Two-electron density-matrix bounds for quartet AlC at 2.9 Å, (7e, 8o)

The bond is stretched from 1.97 to 2.9 Å. H is the Coulomb Hamiltonian of 7 electrons in the 8 natural orbitals of a ⁴A₂ CASSCF/cc-pVDZ solution, with 6 inner orbitals (4 a₁, 1 b₁, 1 b₂) kept full. This finite model is defined by its integrals in double precision, and its lower bounds say nothing about the continuum.

Orbitals (C2v labels; main atomic weights):
1 (a₁): σ; C 2s 79%, Al 3s 14%
2 (a₁): σ*; Al 3s 83%, C 2s 12%
3 (a₁): σ; C 2p 64%, Al 3p 30%
4 (b₁), 5 (b₂): C 2pπ
6 (a₁): σ*; Al 3p 58%, C 2p 34%
7 (b₁), 8 (b₂): Al 3pπ

The determinant Φ with occupations |22111000⟩ and unpaired spins up lies at −279.5754 hartree. E is H's lowest quartet eigenvalue, in millihartree (mEh) from there, and −E will be called the correlation energy. How closely does each positivity condition bound E, and what does it forbid?

Energy bounds are rounded outwards (lower ones down, upper ones up). The gaps and percentages that follow come from the printed numbers, and are rounded down where marked ≥.

⟨H⟩ is linear in the one- and two-electron density matrices (the moments), so its minimum under conditions that every state obeys is a lower bound, here certified in interval arithmetic. The minimizing moments are called the optimum. With annihilators a, occupations n = a†a and their total N, ⟨B†B⟩ ≥ 0 for any linear combination B of monomials aa (D), a†a† (Q) or a†a (G). For aaa (T1) or a†aa (T2), the three-electron terms cancel in ⟨B†B + BB†⟩ ≥ 0. With S_z = S = 3/2, the sum rules are ⟨X(N↑ − 5)⟩ = ⟨X(N↓ − 2)⟩ = ⟨XS₊⟩ = 0 for X = 1 or a†a. They fix 10 ↑↑, 10 ↑↓ and 1 ↓↓ electron pairs, and 3, 18 and 15 hole pairs. The 876 distinct moments fill blocks of these sizes.
operators | A₁ | A₂ | B₁ | B₂
D, Q, ΔS_z = 0 | 24 | 8 | 16 | 16
D, Q, ΔS_z = ±1 | 8 | 4 | 8 | 8
G, ΔS_z = 0 | 48 | 16 | 32 | 32
G, ΔS_z = ±1 | 24 | 8 | 16 | 16
T1, ΔS_z = ±1/2 | 64 | 48 | 56 | 56
T1, ΔS_z = ±3/2 | 12 | 16 | 14 | 14
T2, ΔS_z = ±1/2 | 224 | 144 | 184 | 184
T2, ΔS_z = ±3/2 | 64 | 48 | 56 | 56

H couples Φ by V = 61 mEh to a function with occupations |22001110⟩ that lies Δ = 447 above it, so those two alone reach about Δ/2 − √(V² + Δ²/4) = −8.2. Full CI (352 ⁴A₂ functions) gives a state Ψ with the leading weights |22111000⟩ 0.887, |22001110⟩ 0.015, |22010101⟩ 0.015, |20111020⟩ 0.012, |20111002⟩ 0.012, |12111100⟩ 0.0060 and occupations 1.959, 1.918, 0.974, 0.972, 0.972, 0.071, 0.067, 0.067. Ψ proves E ≤ −63.755 and is numerically exact, so a lower bound's gap to that is its own slack. Among cheaper upper bounds, CISD (83 functions) gives −56.8, CISDT (220 functions) gives −62.08 and CISDTQ (330 functions) gives −63.704, with excitations counted by orbital occupations.

In the ladder, Pauli caps each spin orbital at one electron. An eigenvalue is the least value of a condition's mean square over B with coefficients of norm 1, and the last column has those below −10⁻⁵ of the next two conditions, at each optimum.
conditions | E ≥ | gap | gap over −E | seconds | eigenvalues
D | −2891 | 2827.245 | 4435% | 0.3 | Q −2.5, G −9.9
D+Pauli | −2037 | 1973.245 | 3095% | 0.3 | Q −0.97, G −4.2
DQ | −868 | 804.245 | 1261% | 0.3 | G −1.4, T1 −0.40
DG | −86.1 | 22.345 | 35% | 0.4 | Q −0.025, T1 −0.033
DQG | −76.35 | 12.595 | 20% | 0.5 | T1 −0.026, T2 −0.035
DQG+T1 | −69.12 | 5.365 | 8.4% | 1.2 | T2 −0.0098
DQG+T2 | −64.226 | 0.471 | 0.74% | 6.5 | T1 −0.00021
DQG+T1+T2 | −64.216 | 0.461 | 0.72% | 7.6 | –

D alone lets orbital 2 [σ*] hold 3.45 electrons, and Pauli closes 30% of the D gap.

The D+Pauli optimum violates Q, for example on orbitals 1, 3 [σ]. For B = a†₁↑a†₃↑, B†B = (1−n₁↑)(1−n₃↑) = 1 − n₁↑ − n₃↑ + n₁↑n₃↑ has the mean 0.001 in Ψ, but −0.617 in that optimum. In all, Q closes 59% of the D+Pauli gap. Imposing this inequality alone gives E ≥ −2030, or 0.6% of the gain from Q. All of Q on these 2 orbitals gives E ≥ −1998, or 3.3% of that gain.

The DQ optimum violates G, for example on orbitals 4, 5 [C 2pπ] and 7, 8 [Al 3pπ]. Take B₁ = a†₅↑a₇↓ and B₂ = a†₄↑a₈↓.
rounded mean of | Ψ | DQ
B₁†B₁ = (1−n₅↑)n₇↓ = n₇↓ − n₅↑n₇↓ | 0.001 | 0.001
B₂†B₂ = (1−n₄↑)n₈↓ = n₈↓ − n₄↑n₈↓ | 0.001 | 0.001
B₁†B₂ = a†₇↓a₅↑a†₄↑a₈↓ = −a†₄↑a†₇↓a₈↓a₅↑ | 0.000 | −0.670
In the last column the cross term's size exceeds the Cauchy–Schwarz limit √(0.001×0.001) = 0.001. For B = B₁ + B₂, ⟨B†B⟩ = 0.001 + 0.001 − 2×0.670 = −1.338, against 0.002 in Ψ. In all, G closes 98% of the DQ gap. Imposing this 2×2 block alone gives E ≥ −862, or 0.8% of the gain from G. All of G on these 4 orbitals gives E ≥ −825, or 5.4% of that gain.

The DG optimum violates Q, for example on orbitals 4, 5 [C 2pπ] and 7, 8 [Al 3pπ]. Take B₁ = a†₇↑a†₈↑ and B₂ = a†₄↑a†₅↑.
rounded mean of | Ψ | DG
B₁†B₁ = (1−n₇↑)(1−n₈↑) = 1 − n₇↑ − n₈↑ + n₇↑n₈↑ | 0.907 | 0.843
B₂†B₂ = (1−n₄↑)(1−n₅↑) = 1 − n₄↑ − n₅↑ + n₄↑n₅↑ | 0.010 | 0.007
B₁†B₂ = a₈↑a₇↑a†₄↑a†₅↑ = a†₄↑a†₅↑a₈↑a₇↑ | −0.068 | −0.126
In the last column the cross term's size exceeds the Cauchy–Schwarz limit √(0.843×0.007) = 0.077. For B = B₁ + 5B₂, ⟨B†B⟩ = 0.843 + 25×0.007 − 10×0.126 = −0.242, against 0.477 in Ψ. In all, Q closes 44% of the DG gap. Imposing this 2×2 block alone gains next to nothing. All of Q on these 4 orbitals gains next to nothing.

The DQG optimum violates T1, for example on orbitals 2 [σ*], 4, 5 [C 2pπ] and 7, 8 [Al 3pπ]. Take B₁ = a₅↑a₄↑a₂↓ and B₂ = a₈↑a₇↑a₂↓ (braces are anticommutators).
rounded mean of | Ψ | DQG
{B₁†, B₁} = n₂↓n₄↑n₅↑ + (1−n₂↓)(1−n₄↑)(1−n₅↑) = 1 − n₂↓ − n₄↑ − n₅↑ + n₂↓n₄↑ + n₂↓n₅↑ + n₄↑n₅↑ | 0.905 | 0.892
{B₂†, B₂} = n₂↓n₇↑n₈↑ + (1−n₂↓)(1−n₇↑)(1−n₈↑) | 0.016 | 0.001
{B₁†, B₂} = [n₂↓ + (1−n₂↓)]a†₄↑a†₅↑a₈↑a₇↑ = a†₄↑a†₅↑a₈↑a₇↑ | −0.068 | −0.111
In the last column the cross term's size exceeds the Cauchy–Schwarz limit √(0.892×0.001) = 0.030. For B = B₁ + 6B₂, ⟨B†B + BB†⟩ = 0.892 + 36×0.001 − 12×0.111 = −0.404, against 0.665 in Ψ. In all, T1 closes 57% of the DQG gap. Imposing this 2×2 block alone gives E ≥ −76.28, or 1.0% of the gain from T1. All of T1 on these 5 orbitals gives E ≥ −75.79, or 7.7% of that gain.

The DQG optimum violates T2, for example on orbitals 4, 5 [C 2pπ] and 7, 8 [Al 3pπ]. Take B₁ = a†₅↓a₅↑a₄↑ and B₂ = a†₅↓a₈↑a₇↑.
rounded mean of | Ψ | DQG
{B₁†, B₁} = n₄↑n₅↑(1−n₅↓) + (1−n₄↑)(1−n₅↑)n₅↓ = n₅↓ + n₄↑n₅↑ − n₄↑n₅↓ − n₅↑n₅↓ | 0.936 | 0.912
{B₂†, B₂} = (1−n₅↓)n₇↑n₈↑ + n₅↓(1−n₇↑)(1−n₈↑) | 0.012 | 0.009
{B₁†, B₂} = [(1−n₅↓) + n₅↓]a†₄↑a†₅↑a₈↑a₇↑ = a†₄↑a†₅↑a₈↑a₇↑ | −0.068 | −0.111
In the last column the cross term's size exceeds the Cauchy–Schwarz limit √(0.912×0.009) = 0.091. For B = B₁ + 7B₂, ⟨B†B + BB†⟩ = 0.912 + 49×0.009 − 14×0.111 = −0.201, against 0.572 in Ψ. In all, T2 closes 96% of the DQG gap. Imposing this 2×2 block alone gains next to nothing. All of T2 on these 4 orbitals gives E ≥ −75.98, or 3.1% of the gain from T2.

The DQG+T1 optimum violates T2, for example on orbitals 1 [σ], 2 [σ*] and 3 [σ]. Take B₁ = a†₃↑a₂↓a₁↓ and B₂ = a†₂↑a₂↓a₁↓.
rounded mean of | Ψ | DQG+T1
{B₁†, B₁} = n₁↓n₂↓(1−n₃↑) + (1−n₁↓)(1−n₂↓)n₃↑ = n₃↑ + n₁↓n₂↓ − n₁↓n₃↑ − n₂↓n₃↑ | 0.0335 | 0.0367
{B₂†, B₂} = n₁↓(1−n₂↑)n₂↓ + (1−n₁↓)n₂↑(1−n₂↓) | 0.0019 | 0.0015
{B₁†, B₂} = −[n₁↓n₂↓ − (1−n₁↓)(1−n₂↓)]a†₂↑a₃↑ = (1 − n₁↓ − n₂↓)a†₂↑a₃↑ | −0.0058 | −0.0091
In the last column the cross term's size exceeds the Cauchy–Schwarz limit √(0.0367×0.0015) = 0.0074. For B = B₁ + 4B₂, ⟨B†B + BB†⟩ = 0.0367 + 16×0.0015 − 8×0.0091 = −0.0121, against 0.0175 in Ψ. In all, T2 closes 91% of the DQG+T1 gap. Imposing this 2×2 block alone gains next to nothing. All of T2 on these 3 orbitals gives E ≥ −69.10, or 0.4% of the gain from T2.

The optima's moments, here and above, are uncertified. In this selection, n with no arrow counts both spins, and S is an orbital's spin.
rounded mean of | Ψ | DQG+T1+T2 | DQG+T1 | DQG | DQ
n₁ | 1.959 | 1.958 | 1.952 | 1.936 | 1.177
n₂ | 1.918 | 1.914 | 1.887 | 1.871 | 1.134
n₃ | 0.974 | 0.973 | 0.975 | 0.973 | 0.801
n₄, n₅ | 0.972 | 0.970 | 0.971 | 0.964 | 0.829
n₆ | 0.071 | 0.073 | 0.077 | 0.086 | 0.608
n₇, n₈ | 0.067 | 0.070 | 0.084 | 0.102 | 0.811
a†₇↑a†₇↓a₂↓a₂↑ | −0.106 | −0.107 | −0.114 | −0.119 | −0.188
a†₆↑a†₆↓a₁↓a₁↑ | −0.055 | −0.055 | −0.063 | −0.079 | 0.235
a†₆↑a†₆↓a₂↓a₂↑ | −0.041 | −0.043 | −0.053 | −0.052 | −0.182
S₄·S₅ | 0.234 | 0.233 | 0.228 | 0.227 | 0.060
S₃·S₄ | 0.226 | 0.225 | 0.220 | 0.215 | 0.064

So −64.216 ≤ E ≤ −63.755. CISD provably holds at least 56.8/76.35 ≥ 74.3% of the correlation energy by DQG, and 56.8/64.216 ≥ 88.4% by DQG+T1+T2.